Local energies of the spin-(1, ½) XX chain with single-ion anisotropy

Each cell n ∈ ℤ has spins aₙ and bₙ of lengths 1 and ½ (ħ = 1), and

H = Σₙ [aˣₙbˣₙ + aʸₙbʸₙ + bˣₙaˣₙ₊₁ + bʸₙaʸₙ₊₁ − 0.25 (aᶻₙ)²].

Bound the ground-state energy per cell, e, by Barta's inequality with Jastrow functions.

Bounds are rounded outwards (lower ones down, upper ones and ⟨H⟩ up), but values after ≈ are rounded to the nearest. Gaps come from the printed bounds.

Turning every aₙ by π about z leaves no positive off-diagonal element. The ground state is then nonnegative, so for any ψ > 0, e is an average of the local energy Hψ/ψ per cell over configurations, and at least its minimum. For spins of length s and z component m, put ψ = φ Π √binomial(2s, s + m). A step from m to m ± 1 then contributes s ∓ m in place of a square root. A pattern lists the sites in the order a₁, b₁, a₂, … and repeats. In patterns, +, 0 and − are m = 1, 0 and −1.

For φ = 1 the local energy is −0.25 on +↑, −2.25 on +↓, −1 on 0↑, −1.25 on +↑+↓ and −1.625 on +↓0↓, and a search of all patterns finds nothing lower than −2.25.

For φ = Πₙ u^((aᶻₙ)²), lowering aᶻₙ and raising bᶻₙ multiplies φ by u^(−2aᶻₙ + 1); lowering bᶻₙ and raising aᶻₙ₊₁, by u^(2aᶻₙ₊₁ + 1) (with the values before the move).

pattern | local energy | at u = 3/2
+↑ | −0.25 | −0.2500
+↓ | −0.25 − 2u⁻¹ | −1.5833
0↑ | −u | −1.5000
+↑+↓ | −0.25 − u⁻¹ | −0.9167
+↓0↓ | −0.125 − u⁻¹ − 0.5u | −1.5417

Each piece of the local energy depends on at most two consecutive spins, so a configuration is a path through overlapping words, and the lowest is a cycle. The table shows a few, including the lowest from a search of them all, the pattern +↓, so e ≥ −19/12 ≈ −1.5833.

For φ = Πₙ u^((aᶻₙ)²) v^(2 (aᶻₙbᶻₙ + bᶻₙaᶻₙ₊₁)), lowering aᶻₙ and raising bᶻₙ multiplies φ by u^(−2aᶻₙ + 1) v^(−2bᶻₙ₋₁ + 2aᶻₙ + 2aᶻₙ₊₁ − 1); lowering bᶻₙ and raising aᶻₙ₊₁, by u^(2aᶻₙ₊₁ + 1) v^(−2aᶻₙ − 2aᶻₙ₊₁ + 2bᶻₙ₊₁ − 1).

pattern | local energy | at u = 10/9, v = 8/9
+↑ | −0.25 | −0.2500
+↓ | −0.25 − 2u⁻¹v⁴ | −1.3737
0↑ | −u | −1.1111
+↑+↓ | −0.25 − u⁻¹v² | −0.9611
+↑−↓ | −0.25 − u⁻¹v⁻² | −1.3891
0↑0↓ | −uv⁻² | −1.40625
+↓0↑−↑0↓ | −0.125 − u⁻¹v² − 0.5u | −1.3917

With words of four spins, the search finds no cycle below the pattern 0↑0↓, so e ≥ −1.40625.

For φ = Πₙ u^((aᶻₙ)²) v^(2 (aᶻₙbᶻₙ + bᶻₙaᶻₙ₊₁)) w^(2 bᶻₙbᶻₙ₊₁), lowering aᶻₙ and raising bᶻₙ multiplies φ by u^(−2aᶻₙ + 1) v^(−2bᶻₙ₋₁ + 2aᶻₙ + 2aᶻₙ₊₁ − 1) w^(2bᶻₙ₋₁ + 2bᶻₙ₊₁); lowering bᶻₙ and raising aᶻₙ₊₁, by u^(2aᶻₙ₊₁ + 1) v^(−2aᶻₙ − 2aᶻₙ₊₁ + 2bᶻₙ₊₁ − 1) w^(−2bᶻₙ₋₁ − 2bᶻₙ₊₁).

pattern | local energy | at u = 10/9, v = 17/20, w = 14/15
+↑ | −0.25 | −0.2500
+↓ | −0.25 − 2u⁻¹v⁴w⁻² | −1.3286
0↑ | −uw⁻² | −1.2755
+↑+↓ | −0.25 − u⁻¹v²w² | −0.8164
+↑−↓ | −0.25 − u⁻¹v⁻²w² | −1.3351
+↓0↓ | −0.125 − u⁻¹v²w⁻² − 0.5uv²w⁻² | −1.3322
0↑0↓ | −uv⁻²w² | −1.3397
+↓0↑0↓ | −1/12 − (2/3)u⁻¹v² − (1/3)(uv⁻²w² + u) | −1.3338

With words of five spins, the search finds no cycle below the pattern 0↑0↓, so e ≥ −1.3397.

A matrix-product state of bond dimension 32 gives e ≤ −1.279. Each row below optimizes one factor for every product of z components of its type and of even degree. Distances count places in the order above. The factors printed above were simplified, so a row of the same type can do better. A gap is the distance to −1.279 as a fraction of that bound's depth below the infinite-temperature energy of −1/6.

products | factors | e ≥ | gap | some lowest patterns | ⟨H⟩ in ψ | time
one site | 1 | −1.545 | 24% | 0↓, −↑ | −1.088 | 0.01 s
pairs, distance ≤ 1 | 3 | −1.395 | 10% | +↑−↓, +↓−↑, 0↑0↓ | −1.216 | 0.02 s
pairs, distance ≤ 2 | 5 | −1.335 | 5.0% | +↓, −↑, +↑−↓ | −1.231 | 0.03 s
pairs, distance ≤ 3 | 7 | −1.326 | 4.2% | 0↑0↓, 0↑0↑0↓0↓, +↑−↓+↓+↓+↓−↑ | −1.252 | 0.04 s
pairs, distance ≤ 4 | 9 | −1.318 | 3.5% | 0↑0↓, +↑0↓−↓0↑, +↓+↓+↓−↓ | −1.253 | 0.1 s
degree ≤ 4, distance ≤ 2 | 9 | −1.335 | 5.0% | +↑−↓, +↓−↑, 0↑0↓ | −1.217 | 0.05 s
degree ≤ 4, distance ≤ 3 | 19 | −1.314 | 3.1% | 0↑0↓, +↑+↑−↓−↓, +↑+↓−↓−↑ | −1.258 | 0.3 s

So local energies and that state give −1.314 ≤ e ≤ −1.279. The lower bound comes from the optimized factors of the row “degree ≤ 4, distance ≤ 3”, by a separate certificate that is not printed. For comparison, locally translation-invariant density matrices on seven spins give e ≥ −1.294 (1 s), a gap of 0.015, which is 2.3 times narrower than the 0.035 of local energies. Altogether, with those density matrices, −1.294 ≤ e ≤ −1.279.